Weighted clusters for the spin-1/2 Heisenberg model in a field on a five-coordinated hexagonal net, J = (0.4, 0.2, 1), h = 1.5

Spins 1/2 sit on an infinite five-coordinated hexagonal net. Its 3D cell has six sites (A1 to A6), and A3(−1,0,0) is A3 shifted by (−1,0,0) cells. Each cell's 15 bonds form three symmetry classes:
class 1, J₁ = 0.4: A1–A2, A1–A3(−1,0,0), A2–A3(−1,0,−1), A4–A5(−1,0,0), A4–A6(0,1,1), A5–A6(1,1,0) (making chains)
class 2, J₂ = 0.2: A1–A5(0,1,0), A2–A6, A3–A4 (making dimers)
class 3, J₃ = 1: A1–A2(1,1,0), A1–A3, A2–A3(−1,−1,−1), A4–A5, A4–A6(0,0,1), A5–A6 (making chains)
H = Σ J Sᵢ·Sⱼ − h Σ Sᶻᵢ counts each bond once, with h = 1.5 and ħ = 1. Bound the ground-state energy per site, e.

Bounds are rounded outwards (lower ones down, upper ones up), and a tiny safety margin can shift even round values. Unless stated otherwise, gaps and percentages come from the printed numbers.

Let c₁, c₂, c₃ be the means of ⟨S·S⟩ over each class and m that of ⟨Sᶻ⟩ over the sites. Then e = 0.4 c₁ + 0.1 c₂ + c₃ − 1.5 m. Let each bond take the field 0.5 |J| from each end. One bond splits by its total Sᶻ, with levels −0.3, 0.1, −0.1, 0.3 in class 1; −0.15, 0.05, −0.05, 0.15 in class 2; −0.75, 0.25, −0.25, 0.75 in class 3. Term by term, e ≥ −0.3 − (1/2) × 0.15 − 0.75 = −1.1250.

Any state bounds e from above. These repeat a unit along the given cell vectors, perhaps with commuting or disjoint gates on top, so that interval arithmetic can evaluate them on the infinite lattice.
optimized unit | repeated by | e ≤
twelve unentangled spins | (1,0,0) (0,1,0) (0,0,2) | −0.5625 + 10⁻⁶
twelve spins with 30 commuting gates exp(−iθSᶻSᶻ), one a bond, in local axes | (1,0,0) (0,1,0) (0,0,2) | −0.6270
two 12-site clusters | (1,2,0) (1,1,−2) (1,0,0) | −0.6217
two 12-site clusters joined by five 4-site gates | (1,2,0) (1,0,0) (0,0,2) | −0.6296

For Anderson's cluster bound, spread one cell's total couplings, 2.4 for c₁, 0.6 for c₂, 6 for c₃ and −9 for m, over the matching terms in a cluster, to make an operator W. Averaged over its symmetry copies, ⟨W⟩ = 6e in the ground state, so e ≥ λ/6 for its lowest eigenvalue λ. The weights can be tuned, and other terms added with weights that cancel over equivalent places, since neither changes that average. These are six of 50 clusters tried with tuned weights, each the best trade-off of bound and simplicity in its size range, except V, picked as a weaker contrast:
I, a hexagon: A1, A2, A6, A4(0,0,−1), A3(0,0,−1), A2(1,1,0)
II, a class-2 bond with six of its eight neighbours: A1, A5(0,1,0), A6(0,1,0), A2(1,1,0), A3, A4(0,1,0), A3(−1,0,0), A4(1,1,0)
III, a class-2 bond with its eight neighbours: A1, A5(0,1,0), A6(0,1,0), A2(1,1,0), A3, A4(0,1,0), A3(−1,0,0), A4(1,1,0), A2, A6(1,2,0)
IV, a class-2 bond with its eight neighbours and two further sites: A1, A5(0,1,0), A6(0,1,0), A2(1,1,0), A3, A4(0,1,0), A3(−1,0,0), A4(1,1,0), A2, A6(1,2,0), A6(0,1,1), A2(1,1,1)
V, a hexagon with six of its 18 neighbours: A1, A2, A6, A5, A6(1,1,0), A2(1,1,0), A3(0,0,−1), A4(0,0,−1), A3, A4, A1(0,−1,0), A5(0,1,0)
VI, a class-2 bond with its eight neighbours and four further sites: A1, A5(0,1,0), A6(0,1,0), A2(1,1,0), A3, A4(0,1,0), A3(−1,0,0), A4(1,1,0), A2, A6(1,2,0), A6(0,1,1), A2(1,1,1), A2(0,1,1), A6(1,1,1)

The table has certified lower bounds on e, with the number of free weights in brackets. The gap is from a row's best bound to the best trial state's energy, relative to that energy's magnitude, 0.6296.
cluster | sites | bonds by class | equal weights | tuned weights | added pair terms | added three-site terms | gap | seconds
I | 6 | 1+2+3 | −0.8405 | −0.7870 (8) | −0.7830 (16) | −0.7823 (24) | 24% | 0.3
II | 8 | 2+1+4 | −0.9580 | −0.7317 (4) | −0.7315 (8) | none free | 16% | 0.6
III | 10 | 4+1+4 | −1.0090 | −0.7071 (6) | −0.7060 (12) | none free | 12% | 1
IV | 12 | 4+1+6 | −0.8620 | −0.6906 (8) | −0.6826 (26) | −0.6823 (46) | 8.4% | 10
V | 12 | 2+6+6 | −0.9027 | −0.7223 (10) | −0.7036 (40) | −0.7016 (120) | 11% | 27
VI | 14 | 4+3+8 | −0.8031 | −0.6869 (11) | −0.6766 (37) | not run | 7.5% | 29
On VI, tuned weights close 67% of the gap from −0.8031 and added pair terms 5.9%.

Number the sites of IV from 1 to 12. Each row's terms share its weight evenly.
for | terms | equal weight | mean in a ground state of that W | tuned weight
c₁ | 1–7, 2–8 | 1.2 | −0.226 | 1.2
c₁ | 1–9, 2–10 | 1.2 | −0.226 | 1.2
c₂ | 1–2 | 0.6 | −0.151 | 0.6
c₃ | 1–4, 2–3 | 2 | −0.393 | 2.07
c₃ | 1–5, 2–6 | 2 | −0.396 | 2.93
c₃ | 5–12, 6–11 | 2 | −0.355 | 1
m | 1, 2 | −1.5 | −0.145 | −4.41
m | 3, 4 | −1.5 | 0.371 | −0.91
m | 5, 6 | −1.5 | 0.155 | −2.2
m | 7, 8 | −1.5 | 0.465 | −0.42
m | 9, 10 | −1.5 | 0.465 | −0.42
m | 11, 12 | −1.5 | 0.189 | −0.64
Equal weights let m be −0.145 on site 1 but 0.465 on the equivalent site 7. Tuning gives these two terms the weights −2.2 and −0.21, and both means become 0.167 in a mixture of the tuned W's lowest states. For total Sᶻ = 1, 2, 3, 4, 5, W's lowest levels are −4.0889, −4.1435, −4.1453, −4.0973, −3.3732, and no other sector goes below the least of them. With these rounded weights, interval Cholesky factorization proves W ≥ −4.1453, so e ≥ −0.6909. The table's −0.6906 comes from a separate certificate, with the weights tuned to seven decimals.

That optimum still tells apart operators that the lattice makes equivalent. Added terms equalize the sets (a), (b) and (c) in turn, each the best of up to four tried, using three of the 18 further free weights.
set | added terms | mean just before its turn | weight
(a) | SˣSˣ + SʸSʸ on 1–12, 2–11 | 0.188 | −1.03
(a) | SˣSˣ + SʸSʸ on 3–6, 4–5 | 0.230 | 1.03
(b) | SˣSˣ + SʸSʸ on 1–11, 2–12 | −0.124 | 0.21
(b) | SˣSˣ + SʸSʸ on 3–7, 4–8 | −0.176 | −0.21
(c) | SˣSˣ + SʸSʸ on 1–3, 2–4 | 0.101 | −0.16
(c) | SˣSˣ + SʸSʸ on 7–11, 8–12 | 0.144 | 0.16
The twelve earlier weights are now 1.19, 1.21, 0.6, 2.6, 2.92, 0.48, −4.98, −1.11, −1.66, −0.36, −0.41, −0.48. With this rounding, W ≥ −4.1111, so e ≥ −0.6852, a gain of 0.0057. With unrounded weights, the three steps bring 66%, 23% and 11% of the gain. The table's −0.6826 comes from a separate certificate, with all 26 free weights tuned to seven decimals.

The best lower bound is the table's entry for VI with added pair terms, whose certificate isn't printed. So −0.6766 ≤ e ≤ −0.6296, which is 0.0671 to 0.1141 below the unentangled state's −0.5625.
uncertified mean | optimum of cluster VI | best trial state | difference × coefficient in e
c₁ | −0.2107 | −0.1301 | 0.0322
c₂ | −0.0834 | −0.1167 | −0.0033
c₃ | −0.3124 | −0.2793 | 0.0331
m | 0.1810 | 0.1911 | −0.0152
The last column adds up to 0.0468, which differs from cluster VI's gap of 0.0470 owing to rounding.

Retuning cluster IV, without added terms, at other values of h gives these bounds, beside its uncertified means:
h | e ≥ | c₁ | c₂ | c₃ | m
0 | −0.5695 | −0.26 | −0.16 | −0.45 | 0.00
0.5 | −0.5802 | −0.26 | −0.14 | −0.44 | 0.05
1 | −0.6194 | −0.26 | −0.13 | −0.40 | 0.11
2 | −0.7956 | −0.18 | −0.06 | −0.22 | 0.25
2.5 | −0.9425 | −0.08 | 0.04 | −0.08 | 0.33
3.5 | −1.3751 | 0.25 | 0.25 | 0.25 | 0.50
Used as a trial state at another h, the original ground state has energy e + (−m)(h − 1.5), which can't be below that row's bound. Since e ≤ −0.6296, h = 2.5 gives m ≤ (−0.9425 + 0.6296)/(−1) ≤ 0.313 and h = 0.5 gives m ≥ (−0.5802 + 0.6296)/1 ≥ 0.049.